An electron in a plane with charges 2 and −1 at a separation of 0.8: bounding the mean inverse distance from B from both sides by a moment bootstrap

An electron moves in the xz plane around two fixed point charges on the z axis: A, of charge 2, at z = −0.4, and B, of charge −1, at z = 0.4. Its distances are a from A and b from B. E is the ground-state energy. In atomic units, without the constant Coulomb energy between A and B,
  H = −∇²/2 + V, with V = 1/b − 2/a.
Take it as known from a trial state that E ≤ −6.71226. The trial state's other means are not bounds, however. The task is to bound the mean inverse distance from B in the exact state, without a basis set.

The configurations are |a − b| ≤ 0.8 ≤ a + b. Let c = (a² + b² − 0.64)/(2ab), the cosine of the angle between the directions to A and B. The lowest state is unique and has no nodes, so it is a function of a and b. With Δ = ∇²,
  |∇a|² = 1, |∇b|² = 1, ∇a·∇b = c, Δa = 1/a, Δb = 1/b.
The quantity to bound is the mean of O = 1/b. In the trial state, which comes from a large variational calculation, this mean is about 1.269 (computed).

Let ψ be the lowest state, ⟨X⟩ the mean of X with weight |ψ|², and g = ∇ ln ψ. For any function f, ⟨f(H − E)⟩ = 0, which after integrating by parts reads
  ⟨f|g|²/2 + f(V − E) − Δf/4⟩ = 0.
For any vector field Y, integrating by parts gives
  ⟨Y·g + div Y/2⟩ = 0,
where div(h∇v) = ∇h·∇v + hΔv. Here Y and ∇f must stay bounded near the charges, have no jumps, and grow at most like a power, so that no boundary term is left. The bootstrap keeps a few of these identities, forgets that they come from a wave function, and allows any probability distribution of the configuration and of g that satisfies them. The bound is the most extreme mean of any allowed distribution. An identity that this distribution already satisfies can't improve it alone. One that it violates may not either, if other distributions tie with it. To prove a bound, add the identities with multipliers, so that f and Y become sums. Completing the square in g gives
  ⟨f(V − E) − Δf/4 + div Y/2 − |Y|²/(2f)⟩ ≤ 0, provided that f ≥ 0.
As f ≥ 0, this stays true with E raised to −6.71226. Call the function in these brackets U. Then if O + U ≥ C everywhere, ⟨O⟩ ≥ C, and if O − U ≤ C everywhere, ⟨O⟩ ≤ C. “Proved” means that this was verified rigorously for all configurations by Bernstein subdivision. Proved bounds are rounded outwards. Limits are for ε → 0⁺, and a vanishing probability can still add to a mean that is large there. The distributions are rounded, so they meet even the kept identities only to within about 3% of their terms.

Each round scans a list of 27 simple identities (26 for the upper bound) for single additions, taking each f with its matching Y. It also looks for groups, by adding all the identities up to some degree and, if they gain, dropping the least useful in turn. It sets aside additions that gain too little, are numerically doubtful, or would bring more than 6 new identities or 14 in all. Of the rest it keeps the one with the largest estimate of ln(old gap/new gap)/(n + 1), even if another has a better bound. Here n is the number of identities added, and the gap is to the trial state's mean of O. Any other additions shown are picked afterwards, and only if their bounds are worse and don't nearly tie. The tests on the distributions also come afterwards, and play no part in the choice.

First the lower bound. Start with (1), (2) and (3):
  (1) f = 1: ⟨|g|²⟩/2 + ⟨1/b⟩ − 2⟨1/a⟩ − E = 0.
  (2) Y = ∇a: ⟨∇a·g⟩ + ⟨1/a⟩/2 = 0.
  (3) Y = ∇b: ⟨∇b·g⟩ + ⟨1/b⟩/2 = 0.
With f = 0.12 and Y = 0.5∇a − 0.18∇b, ⟨O⟩ ≥ 0.37 is proved.

Round 1. Some of the candidate identities:
  (4) f = a: ⟨a|g|²⟩/2 − ⟨1/a⟩/4 − 2 + ⟨a/b⟩ − E⟨a⟩ = 0.
  (5) Y = a∇a: ⟨a∇a·g⟩ + 1 = 0.
  (6) Y = a∇b: ⟨a∇b·g⟩ + ⟨a/b⟩/2 + ⟨c⟩/2 = 0.
  (7) f = b: ⟨b|g|²⟩/2 − ⟨1/b⟩/4 + 1 − 2⟨b/a⟩ − E⟨b⟩ = 0.
  (8) f = ab: ⟨ab|g|²⟩/2 − ⟨a/b⟩/4 − ⟨b/a⟩/4 + ⟨a⟩ − 2⟨b⟩ − ⟨c⟩/2 − E⟨ab⟩ = 0.
  (9) Y = ab∇a: ⟨ab∇a·g⟩ + ⟨b⟩ + ⟨ac⟩/2 = 0.
  (10) Y = ab∇b: ⟨ab∇b·g⟩ + ⟨a⟩ + ⟨bc⟩/2 = 0.
Adding identities to those kept so far would give (computed):
  (4), (5) and (6): ⟨O⟩ ≥ 1.16
  (7): ⟨O⟩ ≥ 1.18
  (8), (9) and (10): ⟨O⟩ ≥ 1.15
Keep (7). With f = 0.143 + 0.1b and Y = 0.9∇a − 0.057∇b, ⟨O⟩ ≥ 1.175 is proved.
The allowed distribution with the smallest ⟨O⟩ is about this one (computed), which no wave function has:
  probability 0.63 at a = 0.164, b = 0.964 (on the axis, on the side of A), with g = −3.76∇a + 0.24∇b
  probability 0.37 at a = 0.094, b = 0.706 (between A and B, on the side of A), with g = −4.21∇a + 0.27∇b

Round 2. Some of the candidate identities, tested on this distribution with E = −6.71226:
  (11) Y = b∇a: ⟨b∇a·g⟩ + ⟨b/a⟩/2 + ⟨c⟩/2 = 0.
    Here the left side is −3.31 + 3.24 + 0.13 ≈ 0.06.
  (12) Y = b∇b: ⟨b∇b·g⟩ + 1 = 0.
    Here the left side is −0.97 + 1.00 ≈ 0.03.
  (6) as above.
    Here the left side is −0.208 + 0.078 + 0.130 ≈ 0.000.
  (4) as above.
    Here the left side is 0.99 − 1.94 − 2.00 + 0.16 + 0.93 ≈ −1.86.
  (13) f = a²: ⟨a²|g|²⟩/2 − 1 + ⟨a²/b⟩ − 2⟨a⟩ − E⟨a²⟩ = 0.
    Here the left side is 0.14 − 1.00 + 0.02 − 0.28 + 0.14 ≈ −0.98.
  (14) Y = a²∇a: ⟨a²∇a·g⟩ + 3⟨a⟩/2 = 0.
    Here the left side is −0.074 + 0.207 ≈ 0.133.
  (15) Y = a²∇b: ⟨a²∇b·g⟩ + ⟨a²/b⟩/2 + ⟨ac⟩ = 0.
    Here the left side is −0.0450 + 0.0111 + 0.0685 ≈ 0.0346.
Adding identities to those kept so far would give (computed):
  (6): no gain (meaning under about 1% of what is left to gain)
  (4), (6), (11) and (12): ⟨O⟩ ≥ 1.226
  (11): ⟨O⟩ ≥ 1.194
  (12): no gain
  (13), (14) and (15): ⟨O⟩ ≥ 1.183
Keep (4), (6), (11) and (12). Leaving one of them out would give, for example (computed):
  (6), (11) and (12) alone: ⟨O⟩ ≥ 1.207
  (4), (11) and (12) alone: ⟨O⟩ ≥ 1.213
With f = 0.0136 − 0.017a + 0.27b and Y = (0.27 + 0.8b)∇a + (0.003 − 0.2a + 0.05b)∇b, ⟨O⟩ ≥ 1.225 is proved.
The allowed distribution with the smallest ⟨O⟩ is about this one (computed), which no wave function has:
  probability 0.38 at a = 0.348, b = 0.854 (on the side of A), with g = −4∇a + 0.1∇b
  probability 0.34 at a = 0.21, b = 1.01 (on the axis, on the side of A), with g = −3.81∇a − 0.041∇b
  probability 0.28 at a = 0.17, b = 0.63 (between A and B, on the side of A), with g = −4.28∇a − 0.0028∇b
  probability 3.6ε at a = ε, b = 0.8 + ε (at A), with g = −3.96∇a − 0.19∇b

Round 3. Some of the candidate identities, tested on this distribution with E = −6.71226:
  (16) f = b²: ⟨b²|g|²⟩/2 − 1 − 2⟨b²/a⟩ + ⟨b⟩ − E⟨b²⟩ = 0.
    Here the left side is 5.8 − 1.0 − 10.8 + 0.8 + 4.9 ≈ −0.3.
  (17) Y = b²∇b: ⟨b²∇b·g⟩ + 3⟨b⟩/2 = 0.
    Here the left side is −1.23 + 1.27 ≈ 0.04.
  (9) as above.
    Here the left side is −0.854 + 0.844 + 0.035 ≈ 0.025.
  (8) as above.
    Here the left side is 1.70 − 0.08 − 1.62 + 0.25 − 1.69 − 0.10 + 1.44 ≈ −0.10.
  (10) as above.
    Here the left side is −0.298 + 0.251 + 0.141 ≈ 0.094.
  (18) f = b³: ⟨b³|g|²⟩/2 − 9⟨b⟩/4 − 2⟨b³/a⟩ + ⟨b²⟩ − E⟨b³⟩ = 0.
    Here the left side is 5.10 − 1.90 − 9.21 + 0.74 + 4.41 ≈ −0.86.
  (19) Y = b³∇a: ⟨b³∇a·g⟩ + ⟨b³/a⟩/2 + 3⟨b²c⟩/2 = 0.
    Here the left side is −2.59 + 2.30 + 0.50 ≈ 0.21.
  (20) Y = b³∇b: ⟨b³∇b·g⟩ + 2⟨b²⟩ = 0.
    Here the left side is −1.36 + 1.47 ≈ 0.11.
  (21) f = ab²: ⟨ab²|g|²⟩/2 − ⟨a⟩ − ⟨b²/a⟩/4 + ⟨ab⟩ − 2⟨b²⟩ − ⟨bc⟩ − E⟨ab²⟩ = 0.
    Here the left side is 1.47 − 0.25 − 1.35 + 0.22 − 1.47 − 0.28 + 1.26 ≈ −0.40.
  (22) Y = ab²∇a: ⟨ab²∇a·g⟩ + ⟨b²⟩ + ⟨abc⟩ = 0.
    Here the left side is −0.744 + 0.735 + 0.082 ≈ 0.073.
  (23) Y = ab²∇b: ⟨ab²∇b·g⟩ + 3⟨ab⟩/2 + ⟨b²c⟩/2 = 0.
    Here the left side is −0.327 + 0.323 + 0.167 ≈ 0.163.
  (13) as above.
    Here the left side is 0.55 − 1.00 + 0.08 − 0.50 + 0.46 ≈ −0.41.
  (14) as above.
    Here the left side is −0.275 + 0.377 ≈ 0.102.
  (15) as above.
    Here the left side is −0.0837 + 0.0408 + 0.0706 ≈ 0.0277.
Adding identities to those kept so far would give (computed):
  (8), (9) and (10): ⟨O⟩ ≥ 1.237
  (18), (19) and (20): ⟨O⟩ ≥ 1.228
  (21), (22) and (23): ⟨O⟩ ≥ 1.233
  (13), (14) and (15): ⟨O⟩ ≥ 1.233
  (8), (9), (16) and (17): ⟨O⟩ ≥ 1.240
Keep (8), (9), (16) and (17). Leaving one of them out would give, for example (computed):
  (9), (16) and (17) alone: no gain
  (8), (16) and (17) alone: ⟨O⟩ ≥ 1.237
With f = 0.0508 − 0.06a + 0.393b + 0.07ab − 0.07b² and Y = (0.64 + 0.8b + 0.05ab)∇a + (−0.026 − 0.1a + 0.105b − 0.05b²)∇b, ⟨O⟩ ≥ 1.238 is proved.

Round 4. Adding identities to those kept so far would give (computed):
  (18): ⟨O⟩ ≥ 1.2517
  (15): no gain
  (10): no gain
  (13), (14) and (15): ⟨O⟩ ≥ 1.2423
  (5): no gain
Keep (18). With f = 0.05812 − 0.022a + 0.606b + 0.03ab − 0.26b² + 0.06b³ and Y = (1.07 + 0.7b + 0.06ab)∇a + (−0.0027 + 0.04b − 0.02b²)∇b, ⟨O⟩ ≥ 1.251 is proved.

Now the upper bound. Start with (1), (2) and (3).
With f = 1 and Y = 4∇a, ⟨O⟩ ≤ 1.2878 is proved.
The allowed distribution with the largest ⟨O⟩ is about this one (computed), which no wave function has:
  probability 0.553 at a = 0.2, b = 1 (on the axis, on the side of A), with g = −4∇a
  probability 0.42 at a = 0.1, b = 0.7 (between A and B, on the side of A), with g = −4∇a
  probability 0.027 at a = 1, b = 0.2 (on the axis, on the side of B), with g = −4∇a
  probability ε at a = ε, b = 0.8 + ε (at A), with g = −4∇a

Round 1. Some of the candidate identities, tested on this distribution with E = −6.71226:
  (7) as above.
    Here the left side is 6.8 − 0.3 + 1.0 − 13.0 + 5.7 ≈ 0.2.
  (11) as above.
    Here the left side is −3.41 + 3.26 + 0.08 ≈ −0.07.
  (4) as above.
    Here the left side is 1.44 − 2.00 − 2.00 + 0.31 + 1.21 ≈ −1.04.
  (5) as above.
    Here the left side is −0.72 + 1.00 ≈ 0.28.
  (8) as above.
    Here the left side is 1.16 − 0.08 − 1.63 + 0.18 − 1.70 − 0.08 + 0.98 ≈ −1.17.
  (9) as above.
    Here the left side is −0.582 + 0.852 + 0.048 ≈ 0.318.
  (6) as above.
    Here the left side is −0.382 + 0.153 + 0.080 ≈ −0.149.
  (12) as above.
    Here the left side is −1.06 + 1.00 ≈ −0.06.
  (10) as above.
    Here the left side is −0.346 + 0.180 + 0.132 ≈ −0.034.
Adding identities to those kept so far would give (computed):
  (4), (5), (7), (8), (9) and (11): ⟨O⟩ ≤ 1.2782
  (4), (5) and (6): no gain
  (7), (11) and (12): no gain
  (8), (9) and (10): no gain
Keep (4), (5), (7), (8), (9) and (11). Leaving one of them out would give, for example (computed):
  (4), (5), (7), (8) and (11) alone: ⟨O⟩ ≤ 1.2786
  (4), (7), (8), (9) and (11) alone: ⟨O⟩ ≤ 1.2805
With f = 0.93286 + 0.073a − 0.2428b + 0.01ab and Y = (3.691 + 0.3a − 0.87b + 0.02ab)∇a − 0.097∇b, ⟨O⟩ ≤ 1.2784 is proved.
The allowed distribution with the largest ⟨O⟩ is about this one (computed), which no wave function has:
  probability 0.591 at a = 0.195, b = 0.808 (on the side of A), with g = −4.05∇a + 0.13∇b
  probability 0.29 at a = 0.23, b = 0.81 (on the side of A), with g = −4.05∇a + 0.13∇b
  probability 0.086 at a = 0.65, b = 1.2 (on the side of A), with g = −4.1∇a + 0.14∇b
  probability 0.018 at a = 0.005, b = 0.795 (between A and B, on the side of A), with g = −4.05∇a + 0.13∇b
  probability 0.015 at a = 0.65, b = 0.15 (between A and B, on the side of B), with g = −3.98∇a + 0.1∇b

Round 2. Some of the candidate identities, tested on this distribution with E = −6.71226:
  (24) Y = b²∇a: ⟨b²∇a·g⟩ + ⟨b²/a⟩/2 + ⟨bc⟩ = 0.
    Here the left side is −2.86 + 2.64 + 0.18 ≈ −0.04.
  (17) as above.
    Here the left side is −0.65 + 1.25 ≈ 0.60.
  (12) as above.
    Here the left side is −0.64 + 1.00 ≈ 0.36.
  (14) as above.
    Here the left side is −0.323 + 0.372 ≈ 0.049.
Adding identities to those kept so far would give (computed):
  (24): ⟨O⟩ ≤ 1.2781
  (17): ⟨O⟩ ≤ 1.2769
  (12): ⟨O⟩ ≤ 1.2765
  (14): no gain
Keep (12). With f = 0.9689 + 0.0483a − 0.304b + 0.02ab and Y = (3.815 + 0.2a − 1.1b + 0.06ab)∇a + (0.01b − 0.1332)∇b, ⟨O⟩ ≤ 1.2768 is proved.
The allowed distribution with the largest ⟨O⟩ is about this one (computed), which no wave function has:
  probability 0.541 at a = 0.139, b = 0.811 (on the side of A), with g = −4.04∇a + 0.17∇b
  probability 0.23 at a = 0.36, b = 0.55 (on the side of A), with g = −4∇a + 0.16∇b
  probability 0.22 at a = 0.42, b = 1.22 (on the axis, on the side of A), with g = −4.12∇a + 0.19∇b
  probability 0.009 at a = 0.003, b = 0.803 (on the axis, on the side of A), with g = −4.04∇a + 0.17∇b

Round 3. Some of the candidate identities, tested on this distribution with E = −6.71226:
  (16) as above.
    Here the left side is 6.0 − 1.0 − 10.9 + 0.8 + 5.1 ≈ 0.0.
  (24) as above.
    Here the left side is −3.02 + 2.73 + 0.28 ≈ −0.01.
  (13) as above.
    Here the left side is 0.63 − 1.00 + 0.10 − 0.50 + 0.53 ≈ −0.24.
  (14) as above.
    Here the left side is −0.316 + 0.376 ≈ 0.060.
  (6) as above.
    Here the left side is −0.213 + 0.160 + 0.099 ≈ 0.046.
  (10) as above.
    Here the left side is −0.370 + 0.250 + 0.141 ≈ 0.021.
Adding identities to those kept so far would give (computed):
  (13), (14), (16) and (24): ⟨O⟩ ≤ 1.2743
  (6): ⟨O⟩ ≤ 1.2763
  (10): no gain
Keep (13), (14), (16) and (24). Leaving one of them out would give, for example (computed):
  (13), (16) and (24) alone: ⟨O⟩ ≤ 1.2758
  (14), (16) and (24) alone: ⟨O⟩ ≤ 1.2758
With f = 0.67131 + 0.1557a − 0.4114b + 0.196a² − 0.27ab + 0.123b² and Y = (2.652 + 0.77a − 1.6b + 0.7a² − 1.04ab + 0.44b²)∇a + (0.1b − 0.1465)∇b, ⟨O⟩ ≤ 1.2745 is proved.

Together, 1.251 ≤ ⟨O⟩ ≤ 1.2745.